A sum of squares for a multi-spin Ising model in a transverse field on a wheel with six spokes

Each site has a spin ½ with Pauli matrices X, Y, Z, and a string is a product of these. Enclose the lowest eigenvalue E₀ of
  (a) H = 2Z₁Z₂Z₇ + Z₁Z₆Z₇ + Z₂Z₃Z₇ + Z₃Z₄Z₇ + 2Z₄Z₅Z₇ + Z₅Z₆Z₇ − 5X₁ − 5X₂ − 5X₃ − 5X₄ − 5X₅ − 5X₆ − 5X₇
  (b) H = −2Z₁Z₂Z₇ − 2Z₁Z₆Z₇ − 2Z₂Z₃Z₇ − 2Z₃Z₄Z₇ − 2Z₄Z₅Z₇ − 2Z₅Z₆Z₇ − 2X₁ − 2X₂ − 2X₃ − 2X₄ − 2X₅ − 2X₆ − 5X₇

Bounds are rounded outwards (lower ones down, upper ones up). Unless stated otherwise, percentages come from the rounded numbers as printed.

(a) Giving each term its own lowest eigenvalue, E₀ ≥ −43. The aim is to write the energy as a constant plus squares A†A, whose means cannot be negative. H is unchanged by the site permutations (1 5)(2 4) and (1 2)(3 6)(4 5). Average the ground state over the group that these generate, and write ≃ between operators that then have equal means. Then H ≃ 4Z₁Z₂Z₇ + 4Z₁Z₆Z₇ − 20X₁ − 10X₃ − 5X₇. In A†A, two strings with real coefficients leave a cross term only if they commute, and a relative factor i reverses that. Take
  A₁ = 6 − 6X₆ − Z₂Z₆
    A₁² = 73 − 72X₆ − 12Z₂Z₆ ≃ 73 − 72X₃ − 12Z₁Z₃
  A₂ = 6 + Z₁Z₂Z₇ + Z₂Z₃Z₇ − 5X₂ − X₇
    A₂² = 64 + 12Z₁Z₂Z₇ + 12Z₂Z₃Z₇ − 60X₂ − 12X₇ + 2Z₁Z₃ + 10X₂X₇ ≃ 64 + 12Z₁Z₂Z₇ + 12Z₁Z₆Z₇ − 60X₁ − 12X₇ + 2Z₁Z₃ + 10X₁X₇
Let W = A₁² + 6A₂², and compare it with the energy term by term:
operator | coefficient in W | in 18H
Z₁Z₂Z₇ | 6·12 = 72 | 72
Z₁Z₆Z₇ | 6·12 = 72 | 72
X₁ | 6·(−60) = −360 | −360
X₃ | −72 | −180
X₇ | 6·(−12) = −72 | −90
Z₁Z₃ | −12 + 6·2 = 0 | 0
X₁X₇ | 6·10 = 60 | 0
1 | 73 + 6·64 = 457 | 0
So 18H ≃ W − 457 − 108X₃ − 18X₇ − 60X₁X₇. As ⟨W⟩ ≥ 0 and no string's mean exceeds 1 in size, E₀ ≥ (−457 − 108 − 18 − 60)/18 = −643/18 ≥ −35.7223.

For an upper bound, take the state with X₁ = X₂ = X₃ = X₄ = X₅ = X₆ = X₇ = 1. Only products of the fixed strings have nonzero means, so ⟨Z₁Z₂Z₇⟩ = ⟨Z₁Z₆Z₇⟩ = ⟨Z₂Z₃Z₇⟩ = ⟨Z₃Z₄Z₇⟩ = ⟨Z₄Z₅Z₇⟩ = ⟨Z₅Z₆Z₇⟩ = 0. This gives ⟨H⟩ = −5 − 5 − 5 − 5 − 5 − 5 − 5 = −35.

Hence −35.7223 ≤ E₀ ≤ −35, a gap of 2.1% of the trial energy's depth below the spectrum's mean (at 0). Numerically (uncertified) E₀ ≈ −35.4028, so the upper bound has 56% of the slack. Of the unrounded lower bound's slack in the ground state, in shares rounded to add up, the squares in turn hold 19%, 47%, and the leftover terms 34%.

(b) Term by term, E₀ ≥ −29. H is unchanged by the site permutations (1 2 3 4 5 6) and (1 3)(4 6). Average the ground state over the group that these generate, and write ≃ between operators that then have equal means. Then H ≃ −12Z₁Z₂Z₇ − 12X₁ − 5X₇. Take
  A₁ = 7 − 2Z₁Z₂Z₇ − 2Z₂Z₃Z₇ − 2Z₅Z₆Z₇ − 6X₇ − 3iZ₄Z₅Y₇ + Z₂Z₆ + Z₁Z₂Z₅Z₆ + Z₂Z₃Z₅Z₆
    A₁†A₁ = 109 − 32Z₁Z₂Z₇ − 32Z₂Z₃Z₇ − 36Z₅Z₆Z₇ − 84X₇ + 14Z₂Z₆ + 22Z₁Z₂Z₅Z₆ + 22Z₂Z₃Z₅Z₆ + 10Z₁Z₃ + 12Z₁Z₂Z₄Z₅X₇ − 4Z₁Z₆Z₇ − 8Z₁Z₃Z₅Z₆Z₇ + 12Z₂Z₃Z₄Z₅X₇ − 4Z₃Z₆Z₇ + 12Z₄Z₆X₇ − 4Z₂Z₅Z₇ − 36Z₄Z₅Z₇ − 12Z₂Z₆X₇ − 12Z₁Z₂Z₅Z₆X₇ − 12Z₂Z₃Z₅Z₆X₇ + 2Z₁Z₅ + 2Z₃Z₅ ≃ 109 − 140Z₁Z₂Z₇ − 84X₇ + 28Z₁Z₃ + 22Z₁Z₂Z₃Z₄ + 22Z₁Z₂Z₄Z₅ − 8Z₁Z₂Z₃Z₅Z₇ − 8Z₁Z₄Z₇
  A₂ = 11 − 2Z₄Z₅Z₇ − 2Z₅Z₆Z₇ − 9X₅ − Z₁Z₅ − Z₃Z₅ − Z₁Z₂Z₄Z₅ − Z₁Z₂Z₅Z₆
    A₂² = 214 − 44Z₄Z₅Z₇ − 44Z₅Z₆Z₇ − 198X₅ − 22Z₁Z₅ − 22Z₃Z₅ − 22Z₁Z₂Z₄Z₅ − 22Z₁Z₂Z₅Z₆ + 10Z₄Z₆ + 4Z₁Z₄Z₇ + 4Z₃Z₄Z₇ + 8Z₁Z₂Z₇ + 8Z₁Z₂Z₄Z₆Z₇ + 4Z₁Z₆Z₇ + 4Z₃Z₆Z₇ + 2Z₁Z₃ + 2Z₂Z₄ + 2Z₂Z₆ + 2Z₁Z₂Z₃Z₄ + 2Z₁Z₂Z₃Z₆ ≃ 214 − 72Z₁Z₂Z₇ − 198X₁ − 28Z₁Z₃ − 22Z₁Z₂Z₄Z₅ − 18Z₁Z₂Z₃Z₄ + 8Z₁Z₄Z₇ + 8Z₁Z₂Z₃Z₅Z₇
Let W = A₁†A₁ + A₂²:
operator | in W | in 18H
Z₁Z₂Z₇ | −140 − 72 = −212 | −216
X₁ | −198 | −216
X₇ | −84 | −90
Z₁Z₃ | 28 − 28 = 0 | 0
Z₁Z₂Z₃Z₄ | 22 − 18 = 4 | 0
Z₁Z₂Z₄Z₅ | 22 − 22 = 0 | 0
Z₁Z₂Z₃Z₅Z₇ | −8 + 8 = 0 | 0
Z₁Z₄Z₇ | −8 + 8 = 0 | 0
1 | 109 + 214 = 323 | 0
So 18H ≃ W − 323 − 4Z₁Z₂Z₇ − 18X₁ − 6X₇ − 4Z₁Z₂Z₃Z₄. Thus E₀ ≥ (−323 − 4 − 18 − 6 − 4)/18 = −355/18 ≥ −19.7223.

For an upper bound, start from the state with X₁ = X₂ = X₃ = X₄ = X₅ = X₆ = X₇ = 1. With c = cos θ and s = sin θ, U = exp(iθG/2) has U†PU = cP + i·sPG if P anticommutes with G. Apply U in turn for
  G = Z₁Z₂Y₇, c₁ = 40/41, s₁ = 9/41
  G = Z₂Y₃Z₇, c₂ = 40/41, s₂ = 9/41
  G = Z₃Y₄Z₇, c₃ = 40/41, s₃ = 9/41
  G = Z₁Y₆Z₇, c₄ = 40/41, s₄ = 9/41
Only products of the fixed strings have nonzero means in the starting state, so ⟨Z₁Z₂Z₇⟩ = s₁ = 9/41, ⟨Z₁Z₆Z₇⟩ = s₄ = 9/41, ⟨Z₂Z₃Z₇⟩ = s₂ = 9/41, ⟨Z₃Z₄Z₇⟩ = s₃ = 9/41, ⟨Z₄Z₅Z₇⟩ = ⟨Z₅Z₆Z₇⟩ = 0, ⟨X₁⟩ = c₁c₄ = 1600/1681, ⟨X₂⟩ = c₁c₂ = 1600/1681, ⟨X₃⟩ = c₂c₃ = 1600/1681, ⟨X₄⟩ = c₃ = 40/41, ⟨X₅⟩ = 1, ⟨X₆⟩ = c₄ = 40/41, ⟨X₇⟩ = c₁c₂c₃c₄ = 2560000/2825761. This gives ⟨H⟩ = −2·(9/41) − 2·(9/41) − 2·(9/41) − 2·(9/41) − 2·(1600/1681) − 2·(1600/1681) − 2·(1600/1681) − 2·(40/41) − 2 − 2·(40/41) − 5·(2560000/2825761) ≤ −17.8991.

Hence −19.7223 ≤ E₀ ≤ −17.8991, a gap of 10% of the trial energy's depth below the spectrum's mean (at 0). Numerically E₀ ≈ −18.5811, so the lower bound has 63% of the slack. The squares hold 39%, 16%, and the leftover terms 45%.